Randomly cut springs in a harmonic face-centred cubic lattice: the zero-point energy

Atoms of mass 1 on an infinite face-centred cubic lattice move in three dimensions. A spring along the unit vector d costs ½K(d·(x_i − x_j))², with K = 2 to first neighbours (6 springs per atom) and K = 1 to second neighbours (3 springs per atom). Independently, with probability 1/2, each spring is removed.
Bound the quantum ground-state energy per atom, e, with ħ = 1.

Bounds and ranges, including those in percent, are rounded outwards (lower ends down, upper ends up). Gaps and other percentages come from the printed bounds.

Let ξ = 1 or 0 be the factor on a spring's stiffness, so that ξ_k = ⟨ξᵏ⟩ = 1/2 for every k ≥ 1. With D the force-constant matrix in mass-weighted coordinates, e = ½ tr √D per atom. This is 4.6204 to 4.6211 if every ξ = 1, and 0 if every ξ = 0. It is jointly concave in the ξ's and, as a trace norm, jointly convex in their square roots. By Jensen's inequality, the uniform crystal with ξ = 1/2 gives e ≤ 3.268, and that with ξ = 1/4 = ⟨√ξ⟩² gives e ≥ 2.310. The latter is also the energy of two pure domains, up to rounding.

At most μ₀ = 3 modes per atom can have ω > 0. The moments μ_k = tr Dᵏ per atom are sums over closed walks on the springs. Staying on one has the weight K(1/m_i + 1/m_j), and stepping to another at the same atom ±K/m times the cosine of their angle. Using one spring j times brings a factor ξ_j:
μ₁ = 30ξ₁ = 15
μ₂ = 108ξ₂ + 246ξ₁² = 231/2
μ₃ = 408ξ₃ + 2628ξ₁ξ₂ + 1632ξ₁³ = 1065
μ₄ = 1584ξ₄ + 13152ξ₁ξ₃ + 6582ξ₂² + 36492ξ₁²ξ₂ + 8736ξ₁⁴ = 10833

Now 2e sums ω over the modes, and μ_k sums ω²ᵏ. By Hölder's inequality, e ≤ ½√(μ₀μ₁) ≤ 3.355 and e ≥ ½√(μ₁³/μ₂) ≥ 2.702. Polynomials that are nonnegative for ω ≥ 0 and have no odd power beyond ω, summed over the modes, do better:
(ω − 1.5)²(ω − 3)²(ω² + 9ω + 24.75) = ω⁶ − 27ω⁴ + 379.6875ω² − 820.125ω + 501.1875 ≥ 0, so 1640.25e ≤ 501.1875μ₀ + 379.6875μ₁ − 27μ₂ + μ₃, or e ≤ 3.137.
ω(ω − 2)²(ω − 3)²(31ω³ + 310ω² + 1111ω + 1500) = 31ω⁸ − 842ω⁶ + 8623ω⁴ − 50004ω² + 54000ω ≥ 0, so 108000e ≥ 50004μ₁ − 8623μ₂ + 842μ₃ − 31μ₄, or e ≥ 2.916.

Such polynomials with n double roots need the moments up to μ_2n, and the best roots are Gauss nodes. The moments are exact, from an expansion in the fluctuations of ξ with the listed number of terms.
n | μ_2n/μ_(2n−1) | terms | e ≥ | e ≤ | gap/upper bound | seconds from n − 1 to n
2 | 10.2 | 5052 | 2.950 | 3.135 | 5.9% | 0.02
3 | 11.3 | 145260 | 3.021 | 3.099 | 2.5% | 0.6
In all, 3.021 ≤ e ≤ 3.099.

The random mixture lies 30.7% to 34.2% above two pure domains. At other probabilities, with n = 3:
probability | μ₁ | μ₂ | e ≥ | e ≤ | excess over domains
0.1 | 27 | 296.46 | 4.3407 | 4.3620 | 4.3% to 4.9%
0.25 | 22.5 | 219.375 | 3.903 | 3.936 | 12.6% to 13.6%
0.75 | 7.5 | 42.375 | 1.785 | 1.859 | 54.5% to 61.0%
0.9 | 3 | 13.26 | 0.7789 | 0.7856 | 68.5% to 70.1%